Frustrating spins 1 on a 7-site fragment of the face-centred cubic lattice

All 7 sites have spin s = 1. H = Σ J Sᵢ·Sⱼ over 12 bonds:
J = 1 on 1–4, 2–4, 2–7, 3–4, 3–7, 5–7, 6–7
J = x on 1–2, 1–3, 2–5, 3–6, 4–7
As x rises from 0, bound the first point x* at which the ground state's total spin changes.

Bounds are rounded outwards (lower ones down, upper ones up), and the intercepts and slopes of the states' lines are rounded up. Percentages come from the printed bounds.

Write H = A + xB. For x ≤ 0, Lieb–Mattis applies to the sublattices {1,2,3,5,6} and {4,7}, of spins 5×1 = 5 and 2×1 = 2, so S = 3. Let E be the lowest energy with S = 3, and F that of the other 7 sectors. Certified diagonalization (<0.1 s) gives, at x = 0:
S | multiplets | energy ≥ | slope ⟨B⟩ ≤
0 | 36 | −6.554 | 0.127
1 | 91 | −7.462 | 1.361
2 | 105 | −8.230 | 2.942
3 | 84 | −8.881 | 4.645
4 | 49 | −6.196 | 4.458
5 | 21 | −2.665 | 4.470
6 | 6 | 1.686 | 4.609
The one sector left out has energy ≥ 6.999.

Split B into solvable pieces, with S(…) summing spins:
  S₂·S(1,5) ≥ −1×(2 + 1) = −3; likewise S₃·S(1,6)
  S₄·S₇ ≥ −1×(1 + 1) = −2
So B ≥ −2×3 − 2 = −8. By Weyl, F ≥ −8.23 − 8x while E's state at x = 0 gives E ≤ −8.88 + 4.645x, so x* ≥ 0.65/12.645 ≥ 0.0514.

E and F are concave, so they lie above their chords and below their states' lines ⟨A⟩ + x⟨B⟩. The spin holds while one of E's lines is under F's chords, and has changed once one of F's lines is under E's chords. A coarse scan first finds the spin changed at x = 0.5, so start there.
x = 0.5: E ≥ −6.661 with line −8.718 + 4.117x, and F ≥ −7.283 (S = 1) with line −6.577 − 1.41x.
  −8.88 + 4.645x minus F's chord is −0.65 at 0 and 0.7255 at 0.5, so x* ≥ 0.5×0.65/1.3755 ≥ 0.23.
  −6.577 − 1.41x minus E's chord is 2.304 at 0 and −0.621 at 0.5, so x* ≤ 0.5×2.304/2.925 ≤ 0.40.
x = 0.3: E ≥ −7.517 with line −8.841 + 4.417x, and F ≥ −7.444 (S = 2) with line −8.068 + 2.083x.
  [0, 0.3] is safe: at worst, at 0.3, −7.515 < −7.444.
  −8.841 + 4.417x minus F's chord is −0.0719 at 0.3 and 0.6505 at 0.5, so x* ≥ 0.3 + 0.2×0.0719/0.7224 ≥ 0.319.
  −8.068 + 2.083x minus E's chord is 0.0739 at 0.3 and −0.3655 at 0.5, so x* ≤ 0.3 + 0.2×0.0739/0.4394 ≤ 0.334.
x = 0.34: E ≥ −7.3411 with line −8.8268 + 4.37x, and F ≥ −7.3653 (S = 2) with line −7.9878 + 1.8313x.
  −8.8268 + 4.37x minus F's chord is −0.0718 at 0.3 and 0.0243 at 0.34, so x* ≥ 0.3 + 0.04×0.0718/0.0961 ≥ 0.3298.
  −7.9878 + 1.8313x minus E's chord is 0.07859 at 0.3 and −0.024058 at 0.34, so x* ≤ 0.3 + 0.04×0.07859/0.102648 ≤ 0.3307.

So 0.3298 ≤ x* ≤ 0.3307. The width is 0.27% of the lower end, and Weyl's bound reached 16% of that end. To first order in x, S = 2 would cross at (−8.23 + 8.881)/(4.645 − 2.942) ≈ 0.382. Classical spins start to cant near 0.306. Further diagonalization finds a ground state with S = 2 at x = 0.332; S = 1 at x = 0.5, 1, 1.5, 2, 3, 5 and 10.